Two-electron density-matrix bounds for triplet cyclopentane-1,3-diyl (C₅H₈), (8e, 8o)

The model geometry, chosen for the triplet, is C2v, with these bond lengths in Å: C1–C2, C2–C3 1.48; C1–C5, C3–C4 1.48; C4–C5 1.54; C1–H1, C3–H4 1.07; C2–H2, C2–H3 1.11; C4–H5, C4–H6, C5–H7, C5–H8 1.10. Angles: C3–C2–C1 104°, H2–C2–C1 112°, H1–C1–C2 124°, H7–C5–C1 111°. Dihedrals: H7–C5–C1–C2 121°, C3–C2–C1–C5 0°, H2–C2–C1–C5 about −121°, H1–C1–C2–C3 180°. H is the Coulomb Hamiltonian of 8 electrons in the 8 natural orbitals of a ³B₂ CASSCF/6-31G solution, with 15 inner orbitals (7 a₁, 1 a₂, 2 b₁, 5 b₂) kept full. This finite model is defined by its integrals in double precision, and its lower bounds say nothing about the continuum.

Orbitals (C2v labels; main atomic weights):
1 (a₁): σ(C–C); C4/C5 2p 45%, C1/C3 2p 25%
2 (b₂): σ(C3–C4, C1–C5); C4/C5 2p 38%, C1/C3 2p 36%
3 (a₁): σ(C4–C5); C4/C5 2p 81%, C1/C3 2p 11%
4 (b₁): nonbonding; C1/C3 2p 86%, H2/H3 1s 9%
5 (a₂): nonbonding; C1/C3 2p 95%
6 (b₂): σ*(C4–C5); C4/C5 2p 72%, C4/C5 2s 25%
7 (a₁): σ*(C3–C4, C1–C5); C1/C3 2p 32%, C4/C5 2p 31%, C1/C3 2s 20%
8 (b₂): σ*(C3–C4, C1–C5); C4/C5 2p 39%, C1/C3 2p 24%, C1/C3 2s 22%

The determinant Φ with occupations |22211000⟩ and unpaired spins up lies at −193.8270 hartree. E is H's lowest triplet eigenvalue, in millihartree (mEh) from there, and −E will be called the correlation energy. How closely does each positivity condition bound E, and what does it forbid?

Energy bounds are rounded outwards (lower ones down, upper ones up). The gaps and percentages that follow come from the printed numbers, and are rounded down where marked ≥.

⟨H⟩ is linear in the one- and two-electron density matrices (the moments), so its minimum under conditions that every state obeys is a lower bound, here certified in interval arithmetic. The minimizing moments are called the optimum. With annihilators a, occupations n = a†a and their total N, ⟨B†B⟩ ≥ 0 for any linear combination B of monomials aa (D), a†a† (Q) or a†a (G). For aaa (T1) or a†aa (T2), the three-electron terms cancel in ⟨B†B + BB†⟩ ≥ 0. With S_z = S = 1, the sum rules are ⟨X(N↑ − 5)⟩ = ⟨X(N↓ − 3)⟩ = ⟨XS₊⟩ = 0 for X = 1 or a†a. They fix 10 ↑↑, 15 ↑↓ and 3 ↓↓ electron pairs, and 3, 15 and 10 hole pairs. The 840 distinct moments fill blocks of these sizes.
operators | A₁ | A₂ | B₁ | B₂
D, Q, ΔS_z = 0 | 20 | 12 | 12 | 20
D, Q, ΔS_z = ±1 | 6 | 6 | 6 | 10
G, ΔS_z = 0 | 40 | 24 | 24 | 40
G, ΔS_z = ±1 | 20 | 12 | 12 | 20
T1, ΔS_z = ±1/2 | 60 | 52 | 52 | 60
T1, ΔS_z = ±3/2 | 13 | 15 | 15 | 13
T2, ΔS_z = ±1/2 | 204 | 164 | 164 | 204
T2, ΔS_z = ±3/2 | 60 | 52 | 52 | 60

H couples Φ by V = 124 mEh to a function with occupations |22011200⟩ that lies Δ = 1652 above it, so those two alone reach about Δ/2 − √(V² + Δ²/4) = −9.3. Full CI (596 ³B₂ functions) gives a state Ψ with the leading weights |22211000⟩ 0.970, |22011200⟩ 0.0053, |11211011⟩ 0.0043, |21111011⟩ 0.0026, |12111200⟩ 0.0024, |20211002⟩ 0.0020 and occupations 1.984, 1.982, 1.978, 1.000, 1.000, 0.020, 0.018, 0.018. Ψ proves E ≤ −52.5338 and is numerically exact, so a lower bound's gap to that is its own slack. Among cheaper upper bounds, CISD (99 functions) gives −51.51, CISDT (293 functions) gives −51.70 and CISDTQ (495 functions) gives −52.5287, with excitations counted by orbital occupations.

In the ladder, Pauli caps each spin orbital at one electron. An eigenvalue is the least value of a condition's mean square over B with coefficients of norm 1, and the last column has those below −10⁻⁵ of the next two conditions, at each optimum.
conditions | E ≥ | gap | gap over −E | seconds | eigenvalues
D | −4584 | 4531.4662 | 8626% | 0.5 | Q −3.0, G −13
D+Pauli | −2861 | 2808.4662 | 5346% | 0.4 | Q −1.0, G −4.8
DQ | −365 | 312.4662 | 595% | 0.5 | G −1.6, T1 −0.42
DG | −57.70 | 5.1662 | 9.8% | 0.8 | Q −0.014, T1 −0.014
DQG | −55.93 | 3.3962 | 6.5% | 1.0 | T1 −0.0024, T2 −0.0039
DQG+T1 | −53.302 | 0.7682 | 1.5% | 1.8 | T2 −0.0022
DQG+T2 | −52.5835 | 0.0497 | 0.095% | 12 | –
DQG+T1+T2 | −52.5834 | 0.0496 | 0.094% | 17 | –

D alone lets orbital 2 [σ(C3–C4, C1–C5)] hold 3.97 electrons, and Pauli closes 38% of the D gap.

The D+Pauli optimum violates Q, for example on orbitals 1 [σ(C–C)] and 3 [σ(C4–C5)]. For B = a†₁↑a†₃↑, B†B = (1−n₁↑)(1−n₃↑) = 1 − n₁↑ − n₃↑ + n₁↑n₃↑ has the rounded mean 0.000 in Ψ, but −0.996 in that optimum. In all, Q closes 89% of the D+Pauli gap. Imposing this inequality alone gives E ≥ −2810, or 2.0% of the gain from Q. All of Q on these 2 orbitals gives E ≥ −2632, or 9.2% of that gain.

The DQ optimum violates G, for example on orbitals 3 [σ(C4–C5)], 4, 5 [nonbonding] and 6 [σ*(C4–C5)]. Take B₁ = a†₃↑a₄↓ and B₂ = a†₆↑a₅↓.
rounded mean of | Ψ | DQ
B₁†B₁ = (1−n₃↑)n₄↓ = n₄↓ − n₃↑n₄↓ | 0.000 | 0.022
B₂†B₂ = n₅↓(1−n₆↑) = n₅↓ − n₅↓n₆↑ | 0.001 | −0.048
B₁†B₂ = a†₄↓a₃↑a†₆↑a₅↓ = a†₄↓a†₆↑a₅↓a₃↑ | 0.000 | −0.482
The last column's −0.048 for B₂ is already impossible, and the cross term makes it worse. For B = B₁ + B₂, ⟨B†B⟩ = 0.022 − 0.048 − 2×0.482 = −0.990, against 0.001 in Ψ. In all, G closes 99% of the DQ gap. Imposing this 2×2 block alone gives E ≥ −357, or 2.6% of the gain from G. All of G on these 4 orbitals gives E ≥ −339, or 8.4% of that gain.

The DG optimum violates Q, for example on orbitals 1 [σ(C–C)], 3 [σ(C4–C5)] and 6 [σ*(C4–C5)]. Take B₁ = a†₆↑a†₆↓, B₂ = a†₃↑a†₃↓ and B₃ = a†₁↑a†₁↓.
rounded mean of | Ψ | DG
B₁†B₁ = (1−n₆↑)(1−n₆↓) = 1 − n₆↑ − n₆↓ + n₆↑n₆↓ | 0.9883 | 0.9875
B₂†B₂ = (1−n₃↑)(1−n₃↓) = 1 − n₃↑ − n₃↓ + n₃↑n₃↓ | 0.0067 | 0.0073
B₃†B₃ = (1−n₁↑)(1−n₁↓) = 1 − n₁↑ − n₁↓ + n₁↑n₁↓ | 0.0026 | 0.0024
B₁†B₂ = a₆↓a₆↑a†₃↑a†₃↓ = a†₃↑a†₃↓a₆↓a₆↑ | −0.0728 | −0.0820
B₁†B₃ = a₆↓a₆↑a†₁↑a†₁↓ = a†₁↑a†₁↓a₆↓a₆↑ | −0.0245 | −0.0419
B₂†B₃ = a₃↓a₃↑a†₁↑a†₁↓ = a†₁↑a†₁↓a₃↓a₃↑ | 0.0024 | −0.0012
For B = B₁ + 6B₂ + 6B₃, the last column gives ⟨B†B⟩ = 0.9875 + 36×0.0073 + 36×0.0024 − 12×0.0820 − 12×0.0419 − 72×0.0012 = −0.2365, against 0.3283 in Ψ. In all, Q closes 34% of the DG gap. Imposing this 3×3 block alone gives E ≥ −57.61, or 5.1% of the gain from Q. All of Q on these 3 orbitals gives E ≥ −57.44, or 15% of that gain.

The DQG optimum violates T1, for example on orbitals 3 [σ(C4–C5)], 6 [σ*(C4–C5)] and 7, 8 [σ*(C3–C4, C1–C5)]. Take B₁ = a₈↑a₇↑a₃↑ and B₂ = a₇↑a₆↑a₃↑ (braces are anticommutators).
rounded mean of | Ψ | DQG
{B₁†, B₁} = n₃↑n₇↑n₈↑ + (1−n₃↑)(1−n₇↑)(1−n₈↑) = 1 − n₃↑ − n₇↑ − n₈↑ + n₃↑n₇↑ + n₃↑n₈↑ + n₇↑n₈↑ | 0.0073 | 0.0071
{B₂†, B₂} = n₃↑n₆↑n₇↑ + (1−n₃↑)(1−n₆↑)(1−n₇↑) | 0.0012 | −0.0002
{B₁†, B₂} = −[n₃↑n₇↑ − (1−n₃↑)(1−n₇↑)]a†₈↑a₆↑ = (1 − n₃↑ − n₇↑)a†₈↑a₆↑ | 0.0019 | 0.0028
The last column's −0.0002 for B₂ is already impossible, and the cross term makes it worse. For B = B₁ − 2B₂, ⟨B†B + BB†⟩ = 0.0071 − 4×0.0002 − 4×0.0028 = −0.0049, against 0.0045 in Ψ. In all, T1 closes 77% of the DQG gap. Imposing this 2×2 block alone gains next to nothing. All of T1 on these 4 orbitals gives E ≥ −55.85, or 3.0% of the gain from T1.

The DQG optimum violates T2, for example on orbitals 3 [σ(C4–C5)], 6 [σ*(C4–C5)] and 8 [σ*(C3–C4, C1–C5)]. Take B₁ = a†₈↓a₆↑a₃↑ and B₂ = a†₆↓a₆↑a₃↑.
rounded mean of | Ψ | DQG
{B₁†, B₁} = n₃↑n₆↑(1−n₈↓) + (1−n₃↑)(1−n₆↑)n₈↓ = n₈↓ + n₃↑n₆↑ − n₃↑n₈↓ − n₆↑n₈↓ | 0.0034 | 0.0030
{B₂†, B₂} = n₃↑n₆↑(1−n₆↓) + (1−n₃↑)(1−n₆↑)n₆↓ | 0.0008 | 0.0006
{B₁†, B₂} = −[n₃↑n₆↑ − (1−n₃↑)(1−n₆↑)]a†₆↓a₈↓ = (1 − n₃↑ − n₆↑)a†₆↓a₈↓ | 0.0010 | 0.0021
In the last column the cross term's size exceeds the Cauchy–Schwarz limit √(0.0030×0.0006) = 0.0013. For B = B₁ − 2B₂, ⟨B†B + BB†⟩ = 0.0030 + 4×0.0006 − 4×0.0021 = −0.0030, against 0.0026 in Ψ. In all, T2 closes 99% of the DQG gap. Imposing this 2×2 block alone gains next to nothing. All of T2 on these 3 orbitals gives E ≥ −55.89, or 1.2% of the gain from T2.

The DQG+T1 optimum violates T2, for example on orbitals 1 [σ(C–C)], 2 [σ(C3–C4, C1–C5)], 3 [σ(C4–C5)], 6 [σ*(C4–C5)] and 7, 8 [σ*(C3–C4, C1–C5)]. Take B₁ = a†₇↓a₆↑a₂↑, B₂ = a†₈↓a₆↑a₃↑, B₃ = a†₆↓a₆↑a₁↑ and B₄ = a†₆↓a₆↑a₃↑.
rounded mean of | Ψ | DQG+T1
{B₁†, B₁} = n₂↑n₆↑(1−n₇↓) + (1−n₂↑)(1−n₆↑)n₇↓ = n₇↓ + n₂↑n₆↑ − n₂↑n₇↓ − n₆↑n₇↓ | 0.01316 | 0.01367
{B₂†, B₂} = n₃↑n₆↑(1−n₈↓) + (1−n₃↑)(1−n₆↑)n₈↓ | 0.00339 | 0.00372
{B₃†, B₃} = n₁↑n₆↑(1−n₆↓) + (1−n₁↑)(1−n₆↑)n₆↓ | 0.00158 | 0.00172
{B₄†, B₄} = n₃↑n₆↑(1−n₆↓) + (1−n₃↑)(1−n₆↑)n₆↓ | 0.00083 | 0.00099
{B₁†, B₂} = −[n₆↑ + (1−n₆↑)]a†₂↑a†₈↓a₇↓a₃↑ = −a†₂↑a†₈↓a₇↓a₃↑ | 0.00213 | 0.00146
{B₁†, B₃} = −[n₆↑ + (1−n₆↑)]a†₂↑a†₆↓a₇↓a₁↑ = −a†₂↑a†₆↓a₇↓a₁↑ | −0.00095 | −0.00124
{B₁†, B₄} = −[n₆↑ + (1−n₆↑)]a†₂↑a†₆↓a₇↓a₃↑ = −a†₂↑a†₆↓a₇↓a₃↑ | 0.00178 | 0.00239
{B₂†, B₃} = −[n₆↑ + (1−n₆↑)]a†₃↑a†₆↓a₈↓a₁↑ = −a†₃↑a†₆↓a₈↓a₁↑ | −0.00034 | −0.00057
{B₂†, B₄} = −[n₃↑n₆↑ − (1−n₃↑)(1−n₆↑)]a†₆↓a₈↓ = (1 − n₃↑ − n₆↑)a†₆↓a₈↓ | 0.00097 | 0.00124
{B₃†, B₄} = [n₆↑(1−n₆↓) − (1−n₆↑)n₆↓]a†₁↑a₃↑ = (n₆↑ − n₆↓)a†₁↑a₃↑ | 0.00057 | 0.00053
For B = B₁ + B₂ + 2B₃ − 4B₄, the last column gives ⟨B†B + BB†⟩ = 0.01367 + 0.00372 + 4×0.00172 + 16×0.00099 + 2×0.00146 − 4×0.00124 − 8×0.00239 − 4×0.00057 − 8×0.00124 − 16×0.00053 = −0.00173, against 0.00413 in Ψ. In all, T2 closes 94% of the DQG+T1 gap. Imposing this 4×4 block alone gives E ≥ −53.288, or 1.9% of the gain from T2. All of T2 on these 6 orbitals gives E ≥ −52.788, or 72% of that gain.

The optima's moments, here and above, are uncertified. In this selection, n with no arrow counts both spins, and S is an orbital's spin.
rounded mean of | Ψ | DQG+T1+T2 | DQG+T1 | DQG | DQ
n₁ | 1.984 | 1.984 | 1.984 | 1.983 | 1.391
n₂ | 1.982 | 1.982 | 1.981 | 1.980 | 1.396
n₃ | 1.978 | 1.978 | 1.977 | 1.977 | 1.379
n₄, n₅ | 1.000 | 1.000 | 1.000 | 1.000 | 1.000
n₆ | 0.020 | 0.020 | 0.021 | 0.022 | 0.620
n₇ | 0.018 | 0.018 | 0.019 | 0.020 | 0.606
n₈ | 0.018 | 0.018 | 0.018 | 0.019 | 0.608
a†₆↑a†₆↓a₃↓a₃↑ | −0.073 | −0.073 | −0.073 | −0.078 | −0.068
a†₈↑a†₈↓a₂↓a₂↑ | −0.045 | −0.045 | −0.047 | −0.049 | −0.073
a†₇↑a†₇↓a₂↓a₂↑ | −0.042 | −0.042 | −0.041 | −0.045 | −0.014
S₄·S₅ | 0.250 | 0.250 | 0.250 | 0.249 | 0.081
S₇·S₈ | −0.005 | −0.005 | −0.003 | −0.004 | 0.217

So −52.5834 ≤ E ≤ −52.5338. CISD provably holds at least 51.51/55.93 ≥ 92.0% of the correlation energy by DQG, and 51.51/52.5834 ≥ 97.9% by DQG+T1+T2.